The monomer–dimer gas on the Shastry–Sutherland lattice

The infinite Shastry–Sutherland lattice has sites A, B, C and D in each cell (r₁,r₂). The bonds are A–B, A–B(−1,0), A–C, A–C(0,−1), A–D(−1,−1), B–C, B–D, B–D(0,−1), C–D, C–D(−1,0) and their translates, where a bare letter means cell 0. Dimers cover bonds, no two sharing a site, with activity z = 1. Bound the pressure p = lim (ln Z)/N per site.

Bounds are rounded outwards (lower ones down, upper ones up). Gaps and percentages come from the printed numbers.

By Heilmann–Lieb the matching polynomial's roots are real, with squares x ≤ 4(5 − 1) = 16. So p is the mean of g(x) = ½ ln(1 + x), whose derivatives alternate in sign. By Godsil, ⟨xᵏ⟩ counts closed walks of length 2k on the tree of self-avoiding paths.

From any site, the paths of 1, 2, … steps number 5, 20, 74, 270, 970, and the closed walks of 2, 4, … steps 5, 5² + 5×4 = 45, 5³ + 2×5×20 + 5×4² + 74 = 479, then 5525 and 66805.
With four rings of 3 bonds per cell, the mean first departs from that on the tree of all non-reversing paths at k = 3: 485 − 6×4/4 = 479.

For k = 0, 1, …, the moments mₖ = ⟨xᵏ⟩ begin 1, 5, 45, 479, 5525, 66805, 833181, 10621063. The means of (16 − x)xᵏ begin 11, 35, 241, 2139, 21595, 235699.

A Gauss, Radau or Lobatto rule replaces the spectrum by a few weighted nodes with the same moments up to order K, fixing none, one or both ends of x's range as nodes. The others are the roots of a polynomial that is orthogonal under the weight which vanishes at those ends. The rule integrates a Hermite interpolant of g, whose remainder has one sign, so rules with a node at 0 give lower bounds and the others upper bounds.
K = 1: Lobatto gives (11/16) g(0) + (5/16) g(16), so p ≥ 0.442.
   Gauss gives g(5), so p ≤ 0.896.
K = 2: Radau gives (4/9) g(0) + (5/9) g(9), so p ≥ 0.639.
   Radau gives (121/141) g(35/11) + (20/141) g(16) ≈ 0.614 + 0.201, so p ≤ 0.815.
K = 3: Lobatto gives (713/1928) g(0) + 0.5577 g(241/35) + (185/2552) g(16) ≈ 0 + 0.5758 + 0.1027, so p ≥ 0.678.
   Gauss, from the roots of 10x² − 127x + 185, gives 0.6445 g(1.679) + 0.3555 g(11.02) ≈ 0.318 + 0.442, so p ≤ 0.760.
K = 4: Radau, from the roots of 185x² − 3035x + 9592, gives 0.2859 g(0) + 0.4662 g(4.274) + 0.2479 g(12.13) ≈ 0 + 0.3876 + 0.3192, so p ≥ 0.706.
   Radau, from the roots of 713x² − 7547x + 8392, gives 0.5687 g(1.263) + 0.39226 g(9.3223) + 0.03908 g(16) ≈ 0.2322 + 0.4578 + 0.0554, so p ≤ 0.746.
K = 5: Lobatto, from the roots of 8392x² − 120163x + 314537, gives 0.2537 g(0) + 0.4342 g(3.448) + 0.2907 g(10.87) + 0.02141 g(16) ≈ 0 + 0.3240 + 0.3596 + 0.0303, so p ≥ 0.713.
   Gauss, from the roots of 457x³ − 9165x² + 44875x − 30853, gives 0.4641 g(0.8189) + 0.3521 g(6.446) + 0.18375 g(12.790) ≈ 0.1388 + 0.3535 + 0.2411, so p ≤ 0.734.
K = 6: Radau, from the roots of 30853x³ − 730185x² + 4857775x − 7860817, gives 0.2101 g(0) + 0.37127 g(2.3902) + 0.27574 g(8.0736) + 0.14288 g(13.203) ≈ 0 + 0.22664 + 0.30405 + 0.18956, so p ≥ 0.7202.
   Radau, from the roots of 212779x³ − 3837735x² + 16347745x − 9310111, gives 0.4233 g(0.6714) + 0.3415 g(5.487) + 0.2235 g(11.88) + 0.01169 g(16) ≈ 0.1087 + 0.3193 + 0.2856 + 0.0166, so p ≤ 0.7302.

Gaps are relative to the last row's midpoint, p ≈ 0.725, and some odd K are skipped.
K | p ≥ | p ≤ | gap/p
6 | 0.7202 | 0.7302 | 1.4%
7 | 0.7219 | 0.7272 | 0.73%
8 | 0.7235 | 0.7264 | 0.40%
10 | 0.72445 | 0.72526 | 0.11%
12 | 0.72470 | 0.72495 | 0.034%
These rules and 12 exact moments took 0.6 s. The Mayer series begins 5/2 − 45/4 + 479/6 − 5525/8 ≈ −619.5, with growing terms. At K = 8, knowing only x ≤ 32 gives p ≤ 0.7268, and having no ceiling p ≤ 0.7272, which multiply the gap by 1.1 and 1.3.

The covered share of the sites is ρ = ⟨zx/(1 + zx)⟩. Its derivatives in x alternate too, and the rules without the top node are Padé approximants. These are the first few.
ρ ≤ 5z/(1 + 5z) ≤ 0.8334
ρ ≥ 5z/(1 + 9z) = 0.5000
ρ ≤ (50z + 185z²)/(10 + 127z + 185z²) ≤ 0.7299
ρ ≥ (925z + 6850z²)/(185 + 3035z + 9592z²) ≥ 0.6068
ρ ≤ (2285z + 25260z² + 30853z³)/(457 + 9165z + 44875z² + 30853z³) ≤ 0.6843
K = 12 gives 0.6563 ≤ ρ ≤ 0.6580. The Bethe approximation, which ignores rings, gives p ≈ 0.7278, and that lies 0.39% of p above the upper bound. As z → ∞, the upper rule for ½⟨ln x⟩ puts the entropy of close-packed dimers at most 0.4301 per site, where the Brègman–Kahn–Lovász bound ln(5!)/10 is 0.4788.